Spin conditions in density-matrix bounds: H₂SiCHCHO with its C1–C2–Si–H3 dihedral at 40°, (4e, 4o)

The model geometry is planar Cs, with these bond lengths in Å: C1–O 1.21; C1–C2 1.46; Si–C2 1.73; C1–H1 1.11; C2–H2 1.09; Si–H3 1.48; Si–H4 1.48. Angles: Si–C2–C1 122°, O–C1–C2 125°, H2–C2–C1 118°, H1–C1–C2 115°, H3–Si–C2 125°, H4–Si–C2 121°. Dihedrals: Si–C2–C1–O 0°, H3–Si–C2–C1 0°. From there the two halves turn rigidly about Si–C2, until the dihedral C1–C2–Si–H3 is 40°. H is the Coulomb Hamiltonian of 4 electrons in the 4 natural orbitals of a CASSCF/6-31G solution, averaged equally over triplet and singlet, with 17 inner orbitals kept full. This finite model is defined by its integrals in double precision, and its lower bounds say nothing about the continuum.

Orbitals (main atomic weights):
1: π(C1–O); O 2p 51%, C1 2p 41%
2: π(Si–C2); C2 2p 46%, Si 3p 42%
3: π*(Si–C2); Si 3p 56%, C2 2p 30%
4: π*(C1–O, C1–C2); C1 2p 54%, O 2p 28%

The determinant Φ with occupations |2110⟩ and unpaired spins up lies at −441.5957 hartree. E is H's lowest triplet eigenvalue, in millihartree (mEh) from there, and −E will be called the correlation energy. How much does each way of imposing the spin tighten the lower bound, and can the bounds order the triplet and the singlet of this H?

Energy bounds are rounded outwards (lower ones down, upper ones up). The gaps and percentages that follow come from the printed numbers, and are rounded up where marked ≤.

⟨H⟩ is linear in the one- and two-electron density matrices (the moments), so its minimum under conditions that every state obeys is a lower bound, here certified in interval arithmetic. The minimizing moments are called the optimum. With annihilators a, occupations n = a†a and their total N, ⟨B†B⟩ ≥ 0 for any linear combination B of monomials aa (D), a†a† (Q) or a†a (G). For aaa (T1) or a†aa (T2), the three-electron terms cancel in ⟨B†B + BB†⟩ ≥ 0. T2′ is ⟨B†B + CC†⟩ ≥ 0, where C is of type a†aa and B adds single annihilators to it.

Full CI (15 triplet functions) gives a state Ψ with the leading weights |2110⟩ 0.935, |0112⟩ 0.025, |1111⟩ 0.016, |1201⟩ 0.0094, |1021⟩ 0.0039, |0121⟩ 0.0038 and occupations 1.905, 1.007, 0.998, 0.091. Ψ proves E ≤ −47.138 and is numerically exact, so a lower bound's gap to that is its own slack. The lowest singlet (led by |2200⟩ 0.864, |2020⟩ 0.082) is at most −104.300 and the lowest quintet (led by |1111⟩ 1.00) is at most 235.0.

With only ⟨X(N − 4)⟩ = 0, for X = 1 or a†a, every spin is admitted, so the singlet caps the bound at −104.300. ⟨X(S_z − 1)⟩ = 0 admits every S ≥ 1. ⟨S²⟩ = 2 on spin-averaged moments admits mixtures, such as 2/3 singlet and 1/3 quintet (2/3×0 + 1/3×6 = 2). Those trial states give 2/3×(−104.300) + 1/3×235.0 ≈ 8.8, which is above E, so this mixture does no harm. One can also fix ⟨S²⟩ together with any S_z of the triplet. In the top component, S_z = 1, which is Ψ's and has 3 ↑ and 1 ↓ electrons, ⟨S₋S₊⟩ = 2 − 1×2 = 0, so ⟨XS₊⟩ = 0 as well.

Lower bounds on E, with gaps over the correlation energy:
imposed | moments | DQG | DQG+T1 | DQG+T1+T2′ | seconds | ⟨S²⟩ at DQG
no spin | 86 | −107.4 (128%) | −104.4 (121%) | −104.4 (121%) | 0.02/0.03/0.1 | 0.01
S², averaged | 86 | −52.09 (11%) | −47.537 (0.85%) | −47.141 (0.0064%) | 0.03/0.03/0.1 | 2.00
S_z = 1 alone | 198 | −47.139 (≤ 0.0022%) | −47.139 (≤ 0.0022%) | −47.139 (≤ 0.0022%) | 0.07/0.09/0.3 | 2.00
S², S_z = 0 | 198 | −50.67 (7.5%) | −47.139 (≤ 0.0022%) | −47.139 (≤ 0.0022%) | 0.08/0.1/0.3 | 2.00
S², S_z = 1, S₊ | 198 | −47.139 (≤ 0.0022%) | −47.139 (≤ 0.0022%) | −47.139 (≤ 0.0022%) | 0.05/0.06/0.2 | 2.00

The top component closes 99.98% of the averaged DQG gap. In a true triplet, the projection theorem gives that component's n↑, n↓ = n/2 ± 1/2 ⟨s·S⟩ for an orbital with occupation n and spin s. At the DQG optima (uncertified):
orbital | n↑, n↓ in Ψ | top component | averaged n | averaged ⟨s·S⟩ | implied n↑, n↓
1 | 0.965, 0.940 | 0.965, 0.940 | 1.889 | 0.049 | 0.969, 0.920
2 | 0.988, 0.018 | 0.988, 0.018 | 1.060 | 0.943 | 1.002, 0.059
3 | 0.987, 0.010 | 0.987, 0.010 | 0.941 | 0.955 | 0.948, −0.007
4 | 0.060, 0.031 | 0.060, 0.031 | 0.110 | 0.053 | 0.082, 0.029
No triplet has n₂↑ = 1.002 or n₃↓ = −0.007.

With averaged moments, the DQG optimum violates T1, for example on orbitals 1 [π(C1–O)], 2 [π(Si–C2)], 3 [π*(Si–C2)] and 4 [π*(C1–O, C1–C2)]. Take B₁ = a₄↓a₂↑a₁↑ and B₂ = a₄↑a₃↓a₁↑ (braces are anticommutators).
rounded mean of | averaged Ψ | DQG
{B₁†, B₁} = n₁↑n₂↑n₄↓ + (1−n₁↑)(1−n₂↑)(1−n₄↓) = 1 − n₁↑ − n₂↑ − n₄↓ + n₁↑n₂↑ + n₁↑n₄↓ + n₂↑n₄↓ | 0.006 | 0.005
{B₂†, B₂} = n₁↑n₃↓n₄↑ + (1−n₁↑)(1−n₃↓)(1−n₄↑) | 0.012 | 0.001
{B₁†, B₂} = [n₁↑ + (1−n₁↑)]a†₂↑a†₄↓a₄↑a₃↓ = a†₂↑a†₄↓a₄↑a₃↓ | −0.007 | −0.011
In the last column the cross term's size exceeds the Cauchy–Schwarz limit √(0.005×0.001) = 0.002. For B = B₁ + B₂, ⟨B†B + BB†⟩ = 0.005 + 0.001 − 2×0.011 = −0.016, against 0.004 in the averaged Ψ.

With averaged moments, the DQG optimum violates T2, for example on orbitals 1 [π(C1–O)], 2 [π(Si–C2)], 3 [π*(Si–C2)] and 4 [π*(C1–O, C1–C2)]. Take B₁ = a†₂↓a₄↓a₁↑ and B₂ = a†₃↑a₄↑a₁↑.
rounded mean of | averaged Ψ | DQG
{B₁†, B₁} = n₁↑(1−n₂↓)n₄↓ + (1−n₁↑)n₂↓(1−n₄↓) = n₂↓ − n₁↑n₂↓ + n₁↑n₄↓ − n₂↓n₄↓ | 0.008 | 0.005
{B₂†, B₂} = n₁↑(1−n₃↑)n₄↑ + (1−n₁↑)n₃↑(1−n₄↑) | 0.015 | 0.002
{B₁†, B₂} = −[n₁↑ + (1−n₁↑)]a†₃↑a†₄↓a₄↑a₂↓ = −a†₃↑a†₄↓a₄↑a₂↓ | 0.007 | 0.011
In the last column the cross term's size exceeds the Cauchy–Schwarz limit √(0.005×0.002) = 0.003. For B = B₁ − B₂, ⟨B†B + BB†⟩ = 0.005 + 0.002 − 2×0.011 = −0.015, against 0.009 in the averaged Ψ.

The singlet is bounded with averaged moments and ⟨S²⟩ = 0. With the top component's bounds and the two trial energies, that encloses its height above the triplet.
conditions | singlet ≥ | at least | at most
DQG | −106.87 | −106.87 − (−47.138) = −59.732 | −104.300 − (−47.139) = −57.161
DQG+T1 | −104.353 | −104.353 − (−47.138) = −57.215 | −104.300 − (−47.139) = −57.161
DQG+T1+T2′ | −104.301 | −104.301 − (−47.138) = −57.163 | −104.300 − (−47.139) = −57.161
DQG proves that the singlet is the lower of the two in these orbitals, and the last rung pins the splitting to a width of 0.002, or 0.0035% of the trial energies' difference.